Free energy of a mixed-spin Heisenberg cluster of seven sites

Quantum spins a, b, c, d, e, f of size 1 and g of size 2 have H = ΣJ S·S′ = a·b + a·f + a·g + b·c + b·g + c·d + d·e + d·g + e·f + f·g. With ħ and Boltzmann's constant 1, bound F = −T ln Z at T = 3.

Bounds are rounded outwards (lower ones down, upper ones up), and the gaps between them come from the printed numbers.

There are 3⁶ × 5 = 3645 states. With X = S(S + 1) = 2 and 6, the means mₙ of Hⁿ over them are m₁ = 0, m₂ = ΣJ²XX′/3 = (6×2² + 4×2×6)/3 = 24 and, with two triangles, abg and afg, m₃ = (2/3)ΣΠ(JX) − ΣJ³XX′/6 = (2/3)(2×24) − 72/6 = 20. Exact integer traces give the next ones as 4880/3, 3444, 4556720/27, 15714524/27.

Adding angular momenta, b·(a + c + g) ≥ −5, (a·f + a·g + f·g) ≥ −5, d·(c + g) ≥ −4 and e·(d + f) ≥ −3, so H ≥ −17. Parallel spins give the ceiling 14.

Z/3645 is the mean over the spectrum of φ(x) = exp(−(1/3)x), whose derivatives alternate in sign. A Gauss, Radau or Lobatto rule replaces the spectrum by a few weighted nodes with the same first K moments. It fixes none, one or both of those two ends as nodes, and the others are the roots of an orthogonal polynomial. By Hermite's remainder it overestimates Z if it has a node at −17, and otherwise underestimates it.
K = 2: Radau gives (24/313) φ(−17) + (289/313) φ(24/17) ≈ 22.165 + 0.577, so F ≥ −33.976.
   Radau gives (49/55) φ(−12/7) + (6/55) φ(14) ≈ 1.578 + 0.001, so F ≤ −25.973.
K = 3: Lobatto gives 0.035005 φ(−17) + 0.8950 φ(−46/107) + 0.06999 φ(14) ≈ 10.119 + 1.033 + 0.001, so F ≥ −31.839.
   Gauss, from the roots of 6x² − 5x − 144, gives (32/59) φ(−9/2) + (27/59) φ(16/3) ≈ 2.431 + 0.077, so F ≤ −27.361.
K = 4: Radau, from the roots of 5025x² − 17371x − 101988, gives 0.011311 φ(−17) + 0.6515 φ(−3.097) + 0.3372 φ(6.554) ≈ 3.270 + 1.829 + 0.038, so F ≥ −29.513.
   Radau, from the roots of 1443x² + 4226x − 25326, gives 0.37153 φ(−5.9022) + 0.5991 φ(2.974) + 0.02939 φ(14) ≈ 2.6572 + 0.2223 + 0.0003, so F ≤ −27.776.
K = 5: Lobatto, from the roots of 959577x² + 441411x − 17859848, gives 0.0054535 φ(−17) + 0.48475 φ(−4.550) + 0.48828 φ(4.090) + 0.021520 φ(14) ≈ 1.576 + 2.209 + 0.125 + 0.0002, so F ≥ −28.695.
   Gauss, from the roots of 27x³ − 42x² − 1795x + 468, gives 0.20527 φ(−7.5518) + 0.6382 φ(0.2594) + 0.1565 φ(8.848) ≈ 2.544 + 0.585 + 0.008, so F ≤ −28.033.
K = 6: Radau, from the roots of x³ − 5.118x² − 54.17x + 89.63, gives 0.002452 φ(−17) + 0.3095 φ(−6.122) + 0.5785 φ(1.504) + 0.1095 φ(9.736) ≈ 0.709 + 2.382 + 0.350 + 0.004, so F ≥ −28.315.
   Radau, from the roots of x³ + 4.096593x² − 49.92848x − 81.86716, gives 0.121138 φ(−8.73823) + 0.580588 φ(−1.52041) + 0.285096 φ(6.16205) + 0.0131779 φ(14) ≈ 2.230 + 0.964 + 0.037 + 0.0001, so F ≤ −28.121.

Twenty traces took 12 s. Gaps are relative to −T ln 3645 − F, which is 3.56 at the last row's midpoint, and K = 11 is skipped.
K | F ≥ | F ≤ | gap
6 | −28.315 | −28.121 | 5.4%
7 | −28.208 | −28.153 | 1.5%
8 | −28.178 | −28.164 | 0.39%
9 | −28.1699 | −28.1668 | 0.087%
10 | −28.16826 | −28.16760 | 0.019%
12 | −28.167790 | −28.167768 | 0.00062%
13 | −28.1677757 | −28.1677724 | 9.3×10⁻⁵%
For the lower bound at K = 6, the bond-by-bond floor −24 gives −28.619, and the floor −13.68 from a certified diagonalization gives −28.236.

The susceptibility has χT = tr M²e^(−H/T)/Z, with M = ΣSᶻ. The same rules bound that trace, on the spectrum weighted by M², and it is divided by the opposite bound on Z. The mean of M² over all states is ΣX/3 = 6, that of M²H is (2/9)ΣJXX′ = 16, and higher powers of H give 1736/9, 3944/3, 449608/27, 12718232/81. With K = 12:
T | F ≥ | F ≤ | χT ≥ | χT ≤
12 | −99.389 | −99.388 | 4.829 | 4.830
6 | −51.102 | −51.101 | 3.947 | 3.948
3 | −28.168 | −28.167 | 2.788 | 2.789
3/2 | −18.52 | −18.49 | 1.69 | 1.74
3/4 | −15.96 | −15.16 | 0.34 | 5.14